A one-dimensional mixture of four Bose gases with contact repulsion

Spinless particles fill an infinite line, with ħ = 1, total density 1 and pair potentials λc δ(x − x′). We bound the ground-state energy per particle, E, at λ = 0.02, 0.1, 1 and 5.

Species | Density | Mass | c with A | c with B | c with C | c with D
A (boson) | 0.3 | 1 | 6 | 1 | 1 | 6
B (boson) | 0.3 | 0.5 | 1 | 3 | 2 | 0
C (boson) | 0.1 | 4 | 1 | 2 | 2 | 3
D (boson) | 0.3 | 1.25 | 6 | 0 | 3 | 8

Bounds on E and e(γ) are rounded outwards (lower ones down, upper ones up). Gaps come from the printed numbers.

A Lieb–Liniger gas of density n, inverse mass μ and coupling g has the energy density μn³e(γ)/2, with γ = g/(μn). Here e rises from γ at weak coupling to π²/3, and is enclosed from its integral equation, at the unrounded γ. The lowest state of any symmetry is bosonic, so this is a lower bound for any set of species that share μ and g. Split H into such pieces, where the μ's of those that hold a species add to at most its 1/mass, and the g's of those that hold a pair to at most its λc. The pieces' energies add to a lower bound.

λ | Piece | n | μ | g | γ | e(γ) ≥ | Energy
0.02 | ABC | 0.7 | 0.07 | 0.0043 | 0.0878 | 0.077221 | 0.000927
0.02 | ACD | 0.7 | 0.11 | 0.0157 | 0.204 | 0.16750 | 0.003160
0.02 | AB | 0.6 | 0.32 | 0.0157 | 0.0818 | 0.072280 | 0.002498
0.02 | AD | 0.6 | 0.5 | 0.0843 | 0.281 | 0.22286 | 0.012034
0.02 | CD | 0.4 | 0.07 | 0.02 | 0.714 | 0.49066 | 0.001099
0.02 | B | 0.3 | 1.61 | 0.04 | 0.0828 | 0.073145 | 0.001590
0.02 | D | 0.3 | 0.12 | 0.04 | 1.11 | 0.69236 | 0.001122
So E ≥ 0.02243. Unused coupling: AD 0.02, BC 0.0357, CD 0.0243.
0.1 | ABC | 0.7 | 0.069 | 0.022 | 0.455 | 0.3383 | 0.00400
0.1 | ACD | 0.7 | 0.11 | 0.078 | 1.01 | 0.6454 | 0.01218
0.1 | AB | 0.6 | 0.29 | 0.078 | 0.448 | 0.3337 | 0.01045
0.1 | AD | 0.6 | 0.53 | 0.422 | 1.33 | 0.7896 | 0.04520
0.1 | CD | 0.4 | 0.071 | 0.1 | 3.52 | 1.480 | 0.00336
0.1 | B | 0.3 | 1.641 | 0.2 | 0.406 | 0.3069 | 0.00680
0.1 | D | 0.3 | 0.089 | 0.2 | 7.49 | 2.095 | 0.00252
So E ≥ 0.0845. Unused coupling: AD 0.1, BC 0.178, CD 0.122.
1 | ABC | 0.7 | 0.21 | 0.84 | 5.71 | 1.878 | 0.0676
1 | ACD | 0.7 | 0.031 | 0.16 | 7.37 | 2.083 | 0.0111
1 | AD | 0.6 | 0.759 | 5 | 11.0 | 2.375 | 0.1947
1 | CD | 0.4 | 0.009 | 1 | 278 | 3.243 | 0.0009
1 | B | 0.3 | 1.79 | 2.16 | 4.02 | 1.589 | 0.0384
1 | D | 0.3 | 0.001 | 1.84 | 6130 | 3.287 | 0.00004
So E ≥ 0.312. Unused coupling: AB 0.16, AD 0.84, BC 1.16, CD 1.84.
5 | ABC | 0.7 | 0.2 | 3.8 | 27.1 | 2.85620 | 0.097968
5 | ACD | 0.7 | 0.05 | 1.16 | 33.1 | 2.92746 | 0.025103
5 | AD | 0.6 | 0.75 | 25 | 55.6 | 3.06553 | 0.248308
5 | B | 0.3 | 1.8 | 11.2 | 20.7 | 2.74142 | 0.066617
So E ≥ 0.437. Unused coupling: AA 0.04, AB 1.2, AC 0.04, AD 3.84, BC 6.2, CC 5.04, CD 13.84, DD 13.84.

From above, a group of species shares one Lieb–Liniger wavefunction, with μ averaged over its particles and g over its pairs. Groups that overlap are independent, and add the mean field λc n n′ for each two of their species. Separate domains divide the line; n is then the density inside one, and its energy is weighted by its share.

λ | Group | Domain (share) | n | μ | g | γ | e(γ) ≤ | Energy
0.02 | A | 1 (0.45) | 2/3 | 1 | 0.12 | 0.180 | 0.1497 | 0.009980
0.02 | C | 1 (0.45) | 2/9 | 0.25 | 0.04 | 0.720 | 0.4939 | 0.000305
0.02 | B | 2 (0.55) | 6/11 | 2 | 0.06 | 0.0550 | 0.04973 | 0.004439
0.02 | D | 2 (0.55) | 6/11 | 0.8 | 0.16 | 0.367 | 0.2811 | 0.010036
Mean field adds 0.001333, so E ≤ 0.02610.
0.1 | A | 1 (0.45) | 2/3 | 1 | 0.6 | 0.900 | 0.5893 | 0.03929
0.1 | C | 1 (0.45) | 2/9 | 0.25 | 0.2 | 3.60 | 1.499 | 0.00093
0.1 | B | 2 (0.55) | 6/11 | 2 | 0.3 | 0.275 | 0.2187 | 0.01952
0.1 | D | 2 (0.55) | 6/11 | 0.8 | 0.8 | 1.83 | 0.9911 | 0.03538
Mean field adds 0.00667, so E ≤ 0.1018.
1 | A | 1 (0.47) | 30/47 | 1 | 6 | 9.40 | 2.2667 | 0.13853
1 | C | 1 (0.47) | 10/47 | 0.25 | 2 | 37.6 | 2.9670 | 0.00168
1 | B | 2 (0.53) | 30/53 | 2 | 3 | 2.65 | 1.2559 | 0.12072
1 | D | 2 (0.53) | 30/53 | 0.8 | 8 | 17.7 | 2.6620 | 0.10235
Mean field adds 0.06383, so E ≤ 0.428.
5 | A | 1 (0.39) | 10/13 | 1 | 30 | 39.0 | 2.978 | 0.2643
5 | B | 2 (0.53) | 30/53 | 2 | 15 | 13.3 | 2.498 | 0.2401
5 | D | 2 (0.53) | 30/53 | 0.8 | 40 | 88.3 | 3.146 | 0.1210
5 | C | 3 (0.08) | 1.25 | 0.25 | 10 | 32.0 | 2.916 | 0.0570
So E ≤ 0.683.

Method | λ = 0.02 | λ = 0.1 | λ = 1 | λ = 5
E ≥, pieces of one species (0.04 s per λ) | 0.01156 | 0.0398 | 0.116 | 0.154
E ≥, pieces of up to two species (0.08 s) | 0.02185 | 0.0817 | 0.294 | 0.406
E ≥, pieces of up to three species (0.1 s) | 0.02243 | 0.0845 | 0.312 | 0.437
E ≥, pieces of up to four species (0.1 s) | 0.02243 | 0.0845 | 0.312 | 0.437
E ≤, all independent | 0.02777 | 0.1209 | 0.927 | 4.205
E ≤, one group | 0.02868 | 0.1262 | 0.744 | 1.465
E ≤, all apart | 0.04310 | 0.1768 | 0.826 | 1.408
E ≤, best grouping | 0.02610 | 0.1018 | 0.428 | 0.683
best gap/upper bound | 14% | 17% | 27% | 36%